Band minimum with Raman-type spin–orbit coupling, in a rectangular lattice with plane group p2mm

A spin-½ particle in the infinite plane has H = p² + 1.5 p₁σy + 0.4 σz + V, where p₁ and p₂ are the components of −i∇ along ∇x and across it (on the side of ∇y), and

V = 1.5 C₁ − 0.8 C₂
C₁ = cos x cos y
C₂ = cos 2x cos y

The coordinates are the phases bᵢ·r of the cell's reciprocal basis, so ∇² = ∂x² + 1.5∂y², with energies in units of ħ²b₁²/2m. Reciprocal vectors G = (h, j) have integer entries, and |G|² = h² + 1.5j². Bound its least energy E₁ over all Bloch vectors.

Bounds are rounded outwards (lower ones down, upper ones up), and squared distances are rounded up. Percentages come from the printed numbers.

Term by term, V ≥ v = −(1.5×1 + 0.8×1) = −2.3. First bound E₀, the least energy of p² + V, whose eigenfunction is positive and so fully symmetric.

function | t = p² | mean square
f₁ = 1 | 0 | 1
f₂ = cos x | 1 | 1/2
f₃ = cos x cos y | 2.5 | 1/4
f₄ = cos 2x | 4 | 1/2
f₅ = cos 2x cos y | 5.5 | 1/4
f₆ = cos 2y | 6 | 1/2
f₇ = cos x cos 2y | 7 | 1/4
f₈ = cos 3x | 9 | 1/2
f₉ = cos 2x cos 2y | 10 | 1/4
f₁₀ = cos 3x cos 2y | 15 | 1/4

C₁f₁ = f₃
C₂f₁ = f₅
Vf₁ = 1.5 f₃ − 0.8 f₅
C₁f₃ = (1/4) f₁ + (1/4) f₄ + (1/4) f₆ + (1/4) f₉
C₂f₃ = (1/4) f₂ + (1/4) f₇ + (1/4) f₈ + (1/4) f₁₀
Vf₃ = 0.375 f₁ − 0.2 f₂ + 0.375 f₄ + 0.375 f₆ − 0.2 f₇ − 0.2 f₈ + 0.375 f₉ − 0.2 f₁₀

Orthogonal to f₁ and f₃, p² + V ≥ t + v ≥ 1 − 2.3 = −1.3. So E = −1.325 is a lower bound if the Schur complement of p² + V − E on f₁ and f₃ is nonnegative. Each other function lowers that by at most the product of its couplings over t + v − E, which leaves [[a, b], [b, c]], with
a = 1.325 − 0.16/4.525 ≥ 1.2896
c = 0.95625 − 0.02/0.025 − 0.0703125/3.025 − 0.0703125/5.025 − 0.01/6.025 − 0.02/8.025 − (9/256)/9.025 − 0.01/14.025 ≥ 0.1102
b = 0.375
As a > 0 and ac ≥ b², E₀ ≥ −1.325. From above, f₁ + u f₃ has energy (0.75 u + 0.625 u²)/(1 + 0.25 u²), and u = −0.55 gives E₀ ≤ −0.207. More functions give −0.2661 ≤ E₀ ≤ −0.2660.

Without V the least energy is min [p² − √(2.25 p² + 0.16)] = −2281/3600, so E₁ ≥ −2.934. Multiplying the minimizing spinor plane wave by that eigenfunction gives E₁ ≤ E₀ − 2281/3600 ≤ −0.899. Completing squares, H = (p₁ + 0.75σy)² + p₂² − 0.5625 + 0.4σz + V. A gauge field, even a matrix one, can't bring the kinetic energy below that of the spinor's modulus, so this diamagnetic inequality gives E₁ ≥ E₀ − 0.5625 − 0.4 ≥ −1.229. Or give a share s of p² to the spin terms and the rest to V, and add the two parts' least energies. These rows include the best of s = 0.1, 0.2, …, 0.9:

s | spin part ≥ | lattice part ≥ | E₁ ≥
0.4 | −1.435 | −0.484 | −1.919
0.6 | −0.981 | −0.733 | −1.714
0.8 | −0.761 | −1.137 | −1.898

V's symmetries, with the spin turned to match and time reversed for each reflection, leave 1/4 of the zone, a quadrilateral with corners Γ = (0, 0), X = (1/2, 0), Y = (0, 1/2) and S = (1/2, 1/2). Keep 142 spinor waves, and use H ≥ p² − 1.5 |p| − 2.7 on the rest, with |p| ≥ |G| − max |k|, in a Schur complement at energy 0.7, to get a lower matrix. Cut the domain into cells, and let μ be the lower matrix's least eigenvalue at k, which is at most the lowest band there. For any point c, μ − |k − c|² is concave in k, so its least value at the corners bounds the whole cell. With rounded entries, eight triangles give E₁ ≥ −0.982:

corners | μ there | c | squared distance to c | least difference
Γ, (0, 1/4), (1/4, 1/4) | −0.939, −0.898, −0.909 | (0.1, 0.1) | 0.025, 0.044, 0.057 | −0.966
Γ, (1/4, 0), (1/4, 1/4) | −0.939, −0.956, −0.909 | (0.16, 0.06) | 0.031, 0.014, 0.063 | −0.972
(0, 1/4), Y, (1/4, 1/4) | −0.898, −0.847, −0.909 | (0.15, 0.31) | 0.028, 0.077, 0.016 | −0.926
(1/4, 0), (3/8, 1/8), (1/4, 1/4) | −0.956, −0.948, −0.909 | (0.28, 0.06) | 0.007, 0.016, 0.056 | −0.965
(1/4, 0), X, (3/8, 1/8) | −0.956, −0.961, −0.948 | (0.38, 0) | 0.017, 0.015, 0.024 | −0.976
(1/4, 1/4), Y, S | −0.909, −0.847, −0.852 | (0.25, 0.38) | 0.026, 0.085, 0.085 | −0.937
(1/4, 1/4), X, (1/2, 1/4) | −0.909, −0.961, −0.914 | (0.42, 0.08) | 0.073, 0.016, 0.050 | −0.982
(1/4, 1/4), (1/2, 1/4), S | −0.909, −0.914, −0.852 | (0.38, 0.29) | 0.020, 0.017, 0.081 | −0.933

Ritz's value at X gives E₁ ≤ −0.960712. The slack is the distance to the best upper bound, as a share of E₀ − E₁ ≈ 0.695. Now bisect the worst cell repeatedly, each half keeping its parent's bound if that is better. Here the corner values and distances aren't rounded.

method | E₁ ≥ | slack | time
diamagnetic | −1.229 | 39% | –
sharing, s = 0.6 | −1.714 | 108% | –
two triangles | −1.060 | 14% | 26 ms
eight triangles | −0.979 | 2.6% | 0.1 s
30 triangles | −0.96137 | 0.095% | 0.7 s
120 triangles | −0.960741 | 0.0042% | 2.6 s

So −0.960741 ≤ E₁ ≤ −0.960712. At Γ the band is at least −0.939, so the minimum isn't there. The spin terms gain between 1.09 and 1.10 times what they do without V. At other couplings:

spin–orbit terms times | E₀ − E₁ | without V | a near-best k
0.5 | [0.427, 0.428] | 0.400 | (0, 0)
1 | [0.694, 0.695] | 0.634 | (0.50, 0)
1.5 | [1.335, 1.336] | 1.297 | (0, 0)